The spectral gap from a supersymmetric partner

(a) On the line let W = 3x³ − x/4 − 3/2 and H₋ = −d²/dx² + W² − W′. Its gap Δ is the slowest relaxation rate of the diffusion dX = −2W(X)dt + √2·dB. Bound Δ.
(b) As in (a), with W = 3x³ − x/4 − 3.

Bounds are rounded outwards (lower ones down, upper ones up). Percentages come from the rounded numbers as printed.

(a) With Q = d/dx + W, H₋ = Q†Q annihilates the normalizable exp(−∫W). QQ† has the same spectrum without that zero, so Δ is the lowest level of H = QQ† = −d²/dx² + V, with V = W² + W′. Here V = 9x⁶ − 3x⁴/2 − 9x³ + 145x²/16 + 3x/4 + 2.

The Bakry–Émery bound Δ ≥ inf 2W′ says nothing, as 2W′ = 18x² − 1/2 gets down to about −0.50.

For real w(x), integrating ‖ψ′ + wψ‖² by parts gives H = A†A + U, with A = d/dx + w and U = V + w′ − w². As A†A ≥ 0, Δ ≥ inf U, and a number lies under U if the difference can be written with no negative term.

With w = ax, U = 9x⁶ − 3x⁴/2 − 9x³ + (145/16 − a²)x² + 3x/4 + a + 2, and inf U is largest near a = 2.31. For w = 37x/16,
  w′ = 37/16 and w² = 1369x²/256
  U = 9x⁶ − 3x⁴/2 − 9x³ + 951x²/256 + 3x/4 + 69/16
  U − 25/6 = (x + 1/12)²[9(x² − x/12 − 5/12)² + (49/8)(x − 451/588)² + 19/1568] + (1/128)(x − 10/3)² + 3827/165888 ≥ 0
so Δ ≥ 25/6 > 4.16.

With w = kx² + bx + a, U = 9x⁶ − (k² + 3/2)x⁴ − (2bk + 9)x³ + (−2ak − b² + 145/16)x² + (−2ab + 2k + 3/4)x − a² + b + 2, and inf U is largest near a = −0.331, b = 2.85 and k = −0.932. For w = −9x²/8 + 23x/8 − 3/8,
  w′ = 23/8 − 9x/4 and w² = 81x⁴/64 − 207x³/32 + 583x²/64 − 69x/32 + 9/64
  U = 9x⁶ − 177x⁴/64 − 81x³/32 − 3x²/64 + 21x/32 + 303/64
  U − 91/20 = (x + 1/3)²[(x − 5/8)²[9(x + 7/24)² + 20079/8192] + (529/8192)(x − 217/552)²] + (1/128)(x + 7/3)² + 29/25920 ≥ 0
so Δ ≥ 91/20 = 4.55.

No orthogonality is needed for an upper bound on the partner. Take ψ = φ = e^(−2(x − 1/8)²), so that ψ′/φ = 1/2 − 4x. Averaging over the normalized φ², x is Gaussian with mean 1/8 and variance 1/8, so ⟨x⟩ = 1/8, ⟨x²⟩ = 9/64, ⟨x³⟩ = 25/512, ⟨x⁴⟩ = 241/4096 and ⟨x⁶⟩ = 10681/262144. Then
  kinetic = ⟨16x² − 4x + 1/4⟩ = 9/4 − 1/2 + 1/4 = 2
  potential = ⟨9x⁶ − 3x⁴/2 − 9x³ + 145x²/16 + 3x/4 + 2⟩ = 96129/262144 − 723/8192 − 225/512 + 1305/1024 + 3/32 + 2 = 840737/262144
and Δ ≤ 2 + 840737/262144 < 5.21.

So 4.55 ≤ Δ ≤ 5.21, a gap of 13% of Δ itself. Numerically (uncertified) Δ ≈ 5.122. On the same scale the lower bounds 4.16 and 4.55 miss it by 19% and 11%, and the upper by 1.7%.

(b) Here V = 9x⁶ − 3x⁴/2 − 18x³ + 145x²/16 + 3x/2 + 35/4.

The Bakry–Émery bound Δ ≥ inf 2W′ says nothing, as 2W′ = 18x² − 1/2 gets down to about −0.50.

With w = kx³ + bx² + ax, U = (9 − k²)x⁶ − 2bkx⁵ − (2ak + b² + 3/2)x⁴ − (2ab + 18)x³ + (−a² + 3k + 145/16)x² + (2b + 3/2)x + a + 35/4, and inf U is largest near a = 1.22, b = −1.70 and k = 2.30. For w = 2x³ − x² + x,
  w′ = 6x² − 2x + 1 and w² = 4x⁶ − 4x⁵ + 5x⁴ − 2x³ + x²
  U = 5x⁶ + 4x⁵ − 13x⁴/2 − 16x³ + 225x²/16 − x/2 + 39/4
  U − 48/5 = (5/12)(x − 3/5)² + 5x²(x² + 2x/5 − 13/10)² + (57/10)x²(x − 18/19)² + 73x²/912 ≥ 0
so Δ ≥ 48/5 = 9.6.

With w = sx³ + kx² + bx + a, U = (9 − s²)x⁶ − 2ksx⁵ − (2bs + k² + 3/2)x⁴ − (2as + 2bk + 18)x³ + (−2ak − b² + 3s + 145/16)x² + (−2ab + 2k + 3/2)x − a² + b + 35/4, and inf U is largest near a = −0.628, b = 1.98, k = −1.65 and s = 1.94. For w = 2x³ − 7x²/4 + 7x/4 − 1/2,
  w′ = 6x² − 7x/2 + 7/4 and w² = 4x⁶ − 7x⁵ + 161x⁴/16 − 65x³/8 + 77x²/16 − 7x/4 + 1/4
  U = 5x⁶ + 7x⁵ − 185x⁴/16 − 79x³/8 + 41x²/4 − x/4 + 41/4
  U − 61/6 = (3/16)(x − 2/3)² + 5x²(x² + 7x/10 − 17/12)² + (1/64)x²(x + 4/3)² + 133x⁴/960 ≥ 0
so Δ ≥ 61/6 > 10.16.

Take ψ = φ = e^(−2(x − 1/4)²), so that ψ′/φ = 1 − 4x. Averaging over the normalized φ², x is Gaussian with mean 1/4 and variance 1/8, so ⟨x⟩ = 1/4, ⟨x²⟩ = 3/16, ⟨x³⟩ = 7/64, ⟨x⁴⟩ = 25/256 and ⟨x⁶⟩ = 331/4096. Then
  kinetic = ⟨16x² − 8x + 1⟩ = 3 − 2 + 1 = 2
  potential = ⟨9x⁶ − 3x⁴/2 − 18x³ + 145x²/16 + 3x/2 + 35/4⟩ = 2979/4096 − 75/512 − 63/32 + 435/256 + 3/8 + 35/4 = 38651/4096
and Δ ≤ 2 + 38651/4096 = 46843/4096 < 11.44.

So 10.16 ≤ Δ ≤ 11.44, a gap of 12% of Δ itself. Numerically (uncertified) Δ ≈ 11.113. On the same scale the lower bounds 9.60 and 10.16 miss it by 14% and 8.6%, and the upper by 2.9%.